Three protons and five neutrons in the 0g9/2 shell with a schematic force: bounds on the lowest I = 19, T = 1 level

Three protons and five neutrons occupy one j = 9/2 orbit, a finite basis of 20 states. In MeV,
H = 3 n₀ + n₁ − 3 n₂ + 2 n₃ − 2 n₅ + n₆ − 3 n₇ − n₈ − 3 n₉,
where n_J counts the pairs of angular momentum J = 0, …, 9 (isospin 1 for even J, 0 for odd). Bound E, the lowest of the eight levels with total spin I = 19 and isospin T = 1.

After allowing for any numerical error, bounds are rounded outwards (lower ones down, upper ones up), and the certificate's collected terms down. Gaps and percentages come from the printed numbers.

⟨H⟩ depends only on the mean n_J ≥ 0, so minimizing it under any conditions that every state obeys bounds E from below. There are 8·7/2 = 28 pairs, so E ≥ 28·(−3) = −84. Written as a sum over pairs, T² fixes Y = n₀ + n₂ + n₄ + n₆ + n₈ at T(T + 1)/2 + 3·8·6/8 = 19. Likewise I² fixes X = 2 n₁ + 6 n₂ + 12 n₃ + 20 n₄ + 30 n₅ + 42 n₆ + 56 n₇ + 72 n₈ + 90 n₉ at I(I + 1) + 8·6·j(j + 1) = 380 + 1188 = 1568. These sum rules give −64.49, at n₂ = 305/33, n₈ = 322/33 and n₉ = 9.

The square of the rank-k multipole operator (k = 2, …, 9) can't be negative. Recoupled into pairs, it is G_k = 8 + 2 Σ R_k(J) n_J ≥ 0, with R_k(J) = −10(−1)^J{9/2 9/2 J; 9/2 9/2 k} (a 6j symbol). The isovector one (k ≥ 1) is G′_k = 24 + 2 (Σ_(J even) − 3 Σ_(J odd)) R_k(J) n_J ≥ 0. The SO(5) quasi-spin Casimir gives n₀ = [(8 − v)(18 − v)/4 + t(t + 1) − 2]/10 at seniority v and reduced isospin t. State counting allows (v, t) = (6, 1), (6, 0) and (8, 1), with n₀ = 3/5, 2/5 and 0, so n₀ ≤ 3/5.

Of these 18 inequalities the minimum violates five. Each step imposes the violated one that raises the bound most. Only the closest runners-up are named, and bounds come from the unrounded minima.
1. G′₁ = 24 − (198 n₀ − 570 n₁ + 174 n₂ − 450 n₃ + 118 n₄ − 234 n₅ + 30 n₆ + 78 n₇ − 90 n₈ + 486 n₉)/99 is −248/9 there. Imposing G′₁ ≥ 0 gives E ≥ −59.32, at n₂ = 293/44, n₇ = 341/68, n₈ = 543/44 and n₉ = 271/68. In its place, G₃ (which was −2.7) would give −60.04, G₉ (which was −2.1) would give −60.69 and G₆ (which was −2.5) would give −61.84.
2. G₃ = 8 − (6006 n₀ + 4550 n₁ + 2093 n₂ − 555 n₃ − 2429 n₄ − 2709 n₅ − 1120 n₆ + 1568 n₇ + 2940 n₈ − 1764 n₉)/3003 is −9.00 there. Imposing G₃ ≥ 0 gives E ≥ −52.30, at n₂ ≈ 5.38, n₄ ≈ 1.62, n₅ ≈ 2.84, n₈ ≈ 12.00 and n₉ ≈ 6.16.
3. G′₃ = 24 − (6006 n₀ − 13650 n₁ + 2093 n₂ + 1665 n₃ − 2429 n₄ + 8127 n₅ − 1120 n₆ − 4704 n₇ + 2940 n₈ + 5292 n₉)/3003 is −8.7 there. Imposing G′₃ ≥ 0 gives E ≥ −49.67, at n₂ ≈ 4.28, n₄ ≈ 3.02, n₅ ≈ 1.88, n₇ ≈ 1.69, n₈ ≈ 11.70 and n₉ ≈ 5.42. In its place, G₄ (which was −2.1) would give −51.20.
4. G₄ = 8 + (2574 n₀ + 1534 n₁ + 39 n₂ − 1041 n₃ − 1051 n₄ − 51 n₅ + 984 n₆ + 664 n₇ − 1116 n₈ + 324 n₉)/1287 is −2.32 there. Imposing G₄ ≥ 0 gives E ≥ −48.48, at n₂ ≈ 4.50, n₄ ≈ 1.97, n₅ ≈ 1.88, n₆ ≈ 1.33, n₇ ≈ 1.69, n₈ ≈ 11.19 and n₉ ≈ 5.42.
Now all 18 hold. For a certificate, subtract the conditions with rounded multipliers, collect terms, and give all 28 pairs the lowest coefficient:
H ≥ H − 0.3789 G′₁ − 1.549 G₃ − 0.3124 G′₃ − 0.5157 G₄ − 3.094 (Y − 19) − 0.02996 (X − 1568)
≥ 72.6544 + 3.3552 n₀ − 0.9292 n₁ − 4.3262 n₂ + 0.2222 n₃ − 4.3261 n₄ − 4.3259 n₅ − 4.3261 n₆ − 4.3259 n₇ − 4.3261 n₈ − 4.3256 n₉
≥ 72.6544 − 28·4.3262 ≥ −48.48.
Leaving out one group at a time, the linear program falls to −59.32 without the odd-rank G_k, to −57.35 without the G′_k and to −49.67 without the even-rank G_k, and can spare seniority.

Trial states in this sector bound E from above. One of greatest G₂, with n_J ≈ 0.29, 0.33, 1.77, 0.61, 2.56, 0.93, 4.54, 2.04, 9.84, 5.08, gives E ≤ −31.39. The best I = 19, T = 1 vector in 19 determinants (10 ms), with n_J ≈ 0.001, 0.13, 2.22, 0.38, 2.19, 1.40, 4.50, 2.62, 10.09, 4.46, gives E ≤ −35.39. The best vector's excess of 13.09 MeV over −48.48 comes from the certificate's terms (multiplier times value in the unrounded state), led by 1.549·2.41 for G₃ (29%), 0.3124·8.84 for G′₃ (21%), 0.3789·7.15 for G′₁ (21%), 4.5484·0.385 for n₃ (13%) and 0.5157·3.23 for G₄ (13%).

For O of the form a†a†a† (T1) or a†a†a (T2), the three-body terms of O†O + OO† ≥ 0 cancel, which leaves 49 matrix conditions on the n_J, of size ≤ 10. Step 4 violates 17, above all T2 at rank 3/2 and isospin 1/2. That one implies 69 n₀ + 50 n₁ + 5 n₂ − 10 n₃ − 10 n₄ + 16 n₅ + 85 n₆ + 35 n₇ − 56 n₈ + 28 n₉ ≥ 0, where step 4 has −270, and this cut alone gives −46.37. With all 49, a minimum (uncertified) has n_J ≈ 0.00, 0.03, 2.71, 0.14, 2.15, 1.58, 4.02, 2.66, 10.13, 4.58.
conditions | E ≥ | gap | time
sum rules | −64.49 | 261% | <1 ms
linear program | −48.48 | 118% | 2 ms
+ T1 | −44.29 | 80% | 30 ms
+ T2 | −38.83 | 31% | 80 ms
Gaps to the upper bound are shares of the 11.13 MeV of binding below −24.26, the mean energy of all T = 1 states. So −38.83 ≤ E ≤ −35.39 MeV, with the lower bound from the T2 row, whose own certificate isn't printed.

For 8 nucleons and I = 19, each isospin has its own value of Y, and so its own two lower bounds and upper bound:
T | levels | linear program | + T1, T2 | E ≤
0 | 5 | −51.57 | −40.50 | −34.20
1 | 8 | −48.48 | −38.83 | −35.39
2 | 1 | −40.75 | −31.77 | −26.11
The best trial state has T = 1, but these figures don't exclude T = 0 as the lowest.